A sum of squares for the transverse-field Ising model on a star with six arms

Each site has a spin ½ with Pauli matrices X, Y, Z, and a string is a product of these. Enclose the lowest eigenvalue E₀ of
  (a) H = 3Z₁Z₂ + 3Z₁Z₃ + 3Z₁Z₄ + 3Z₁Z₅ + 3Z₁Z₆ + 3Z₁Z₇ − 3X₁ − X₂ − X₃ − X₄ − X₅ − X₆ − X₇
  (b) H = Z₁Z₂ + Z₁Z₃ + Z₁Z₄ + Z₁Z₅ + Z₁Z₆ + Z₁Z₇ − 2X₁ − 2X₂ − 2X₃ − 2X₄ − 2X₅ − 2X₆ − 2X₇

Bounds are rounded outwards (lower ones down, upper ones up). Unless stated otherwise, percentages come from the rounded numbers as printed.

(a) Giving each term its own lowest eigenvalue, E₀ ≥ −27. The aim is to write the energy as a constant plus squares A†A, whose means cannot be negative. H is unchanged by the site permutations (2 3 4 5 6 7) and (2 3). Average the ground state over the group that these generate, and write ≃ between operators that then have equal means. Then H ≃ 18Z₁Z₂ − 3X₁ − 6X₂. In A†A, two strings with real coefficients leave a cross term only if they commute, and a relative factor i reverses that. Take
  A₁ = 1 − 6X₁ + iY₁Z₂ + 5iY₁Z₃ + 2iZ₁Y₇
    A₁†A₁ = 67 − 12X₁ + 12Z₁Z₂ + 60Z₁Z₃ − 24Y₁Y₇ + 10Z₂Z₃ ≃ 67 − 12X₁ + 72Z₁Z₂ − 24Y₁Y₂ + 10Z₂Z₃
  A₂ = 5Z₁ + 6Z₃ − iY₁ − 2iY₃
    A₂†A₂ = 66 + 60Z₁Z₃ − 10X₁ − 24X₃ + 4Y₁Y₃ ≃ 66 + 60Z₁Z₂ − 10X₁ − 24X₂ + 4Y₁Y₂
Let W = A₁†A₁ + 6A₂†A₂, and compare it with the energy term by term:
operator | coefficient in W | in 24H
Z₁Z₂ | 72 + 6·60 = 432 | 432
X₁ | −12 + 6·(−10) = −72 | −72
X₂ | 6·(−24) = −144 | −144
Y₁Y₂ | −24 + 6·4 = 0 | 0
Z₂Z₃ | 10 | 0
1 | 67 + 6·66 = 463 | 0
So 24H ≃ W − 463 − 10Z₂Z₃. As ⟨W⟩ ≥ 0 and no string's mean exceeds 1 in size, E₀ ≥ (−463 − 10)/24 = −473/24 ≥ −19.7084.

For an upper bound, take these blocks side by side (unnormalized, with Z = 1 on ↑):
  |↑↑↓⟩ + |↑↓↑⟩ + 7|↑↓↓⟩ + |↓↓↓⟩ on sites 1, 6 and 7, with ⟨X₁⟩ = ⟨X₆⟩ = ⟨X₇⟩ = 7/26, ⟨Z₁⟩ = 25/26, ⟨Z₁Z₆⟩ = ⟨Z₁Z₇⟩ = −12/13
  |↑⟩ + 5|↓⟩ on site 2, with ⟨X₂⟩ = 5/13, ⟨Z₂⟩ = −12/13
  |↑⟩ + 5|↓⟩ on site 3, with ⟨X₃⟩ = 5/13, ⟨Z₃⟩ = −12/13
  |↑⟩ + 5|↓⟩ on site 4, with ⟨X₄⟩ = 5/13, ⟨Z₄⟩ = −12/13
  |↑⟩ + 5|↓⟩ on site 5, with ⟨X₅⟩ = 5/13, ⟨Z₅⟩ = −12/13
A term's mean is the product of its parts' means in the blocks. This gives ⟨H⟩ = 3·(25/26)·(−12/13) + 3·(25/26)·(−12/13) + 3·(25/26)·(−12/13) + 3·(25/26)·(−12/13) + 3·(−12/13) + 3·(−12/13) − 3·(7/26) − 5/13 − 5/13 − 5/13 − 5/13 − 7/26 − 7/26 = −6447/338 ≤ −19.0739.

Hence −19.7084 ≤ E₀ ≤ −19.0739, a gap of 3.3% of the trial energy's depth below the spectrum's mean (at 0). Numerically (uncertified) E₀ ≈ −19.2448, so the lower bound has 73% of the slack. Of the unrounded lower bound's slack in the ground state, in shares rounded to add up, the squares in turn hold 58%, 33%, and the leftover terms 9%.

(b) Term by term, E₀ ≥ −20. Average as before. Then H ≃ 6Z₁Z₂ − 2X₁ − 12X₂. Take
  A₁ = 6 − 3Z₁Z₅ + 3Z₁Z₇ − 7X₁ + 2iY₁Z₂ + 2iY₁Z₃ + iY₁Z₄ + 6iZ₁Y₅ + iZ₁Y₆ − iZ₁Y₇
    A₁†A₁ = 150 − 36Z₁Z₅ + 36Z₁Z₇ − 84X₁ − 18Z₅Z₇ − 12X₁Z₂Z₅ − 12X₁Z₃Z₅ − 6X₁Z₄Z₅ − 36X₅ + 12X₁Z₂Z₇ + 12X₁Z₃Z₇ + 6X₁Z₄Z₇ − 6X₇ + 28Z₁Z₂ + 28Z₁Z₃ + 14Z₁Z₄ − 84Y₁Y₅ − 14Y₁Y₆ + 14Y₁Y₇ + 8Z₂Z₃ + 4Z₂Z₄ + 4Z₃Z₄ + 12Y₅Y₆ − 12Y₅Y₇ − 2Y₆Y₇ ≃ 150 + 70Z₁Z₂ − 84X₁ − 2Z₂Z₃ − 42X₂ − 84Y₁Y₂ − 2Y₂Y₃
  A₂ = 3Z₁ + 8Z₇ − iY₁ − 7iY₇
    A₂†A₂ = 123 + 48Z₁Z₇ − 6X₁ − 112X₇ + 14Y₁Y₇ ≃ 123 + 48Z₁Z₂ − 6X₁ − 112X₂ + 14Y₁Y₂
Let W = A₁†A₁ + 6A₂†A₂:
operator | in W | in 60H
Z₁Z₂ | 70 + 6·48 = 358 | 360
X₁ | −84 + 6·(−6) = −120 | −120
X₂ | −42 + 6·(−112) = −714 | −720
Z₂Z₃ | −2 | 0
Y₁Y₂ | −84 + 6·14 = 0 | 0
Y₂Y₃ | −2 | 0
1 | 150 + 6·123 = 888 | 0
So 60H ≃ W − 888 + 2Z₁Z₂ − 6X₂ + 2Z₂Z₃ + 2Y₂Y₃. Thus E₀ ≥ (−888 − 2 − 6 − 2 − 2)/60 = −15.

For an upper bound, start from the state with X₁ = X₂ = X₃ = X₄ = X₅ = X₆ = X₇ = 1. With c = cos θ and s = sin θ, U = exp(iθG/2) has U†PU = cP + i·sPG if P anticommutes with G. Apply U in turn for
  G = Y₁Z₅, c₁ = 24/25, s₁ = −7/25
  G = Z₁Y₇, c₂ = 24/25, s₂ = −7/25
  G = Z₁Y₄, c₃ = 24/25, s₃ = −7/25
  G = Z₁Y₃, c₄ = 24/25, s₄ = −7/25
Only products of the fixed strings have nonzero means in the starting state, so ⟨Z₁Z₂⟩ = ⟨Z₁Z₆⟩ = 0, ⟨Z₁Z₃⟩ = s₄ = −7/25, ⟨Z₁Z₄⟩ = s₃ = −7/25, ⟨Z₁Z₅⟩ = s₁ = −7/25, ⟨Z₁Z₇⟩ = s₂ = −7/25, ⟨X₁⟩ = c₁c₂c₃c₄ = 331776/390625, ⟨X₂⟩ = ⟨X₆⟩ = 1, ⟨X₃⟩ = c₄ = 24/25, ⟨X₄⟩ = c₃ = 24/25, ⟨X₅⟩ = c₁ = 24/25, ⟨X₇⟩ = c₂ = 24/25. This gives ⟨H⟩ = −7/25 − 7/25 − 7/25 − 7/25 − 2·(331776/390625) − 2 − 2·(24/25) − 2·(24/25) − 2·(24/25) − 2 − 2·(24/25) ≤ −14.4986.

Hence −15 ≤ E₀ ≤ −14.4986, a gap of 3.5% of the trial energy's depth below the spectrum's mean (at 0). Numerically E₀ ≈ −14.7945, so the upper bound has 59% of the slack. The squares hold 41%, 11%, and the leftover terms 48%.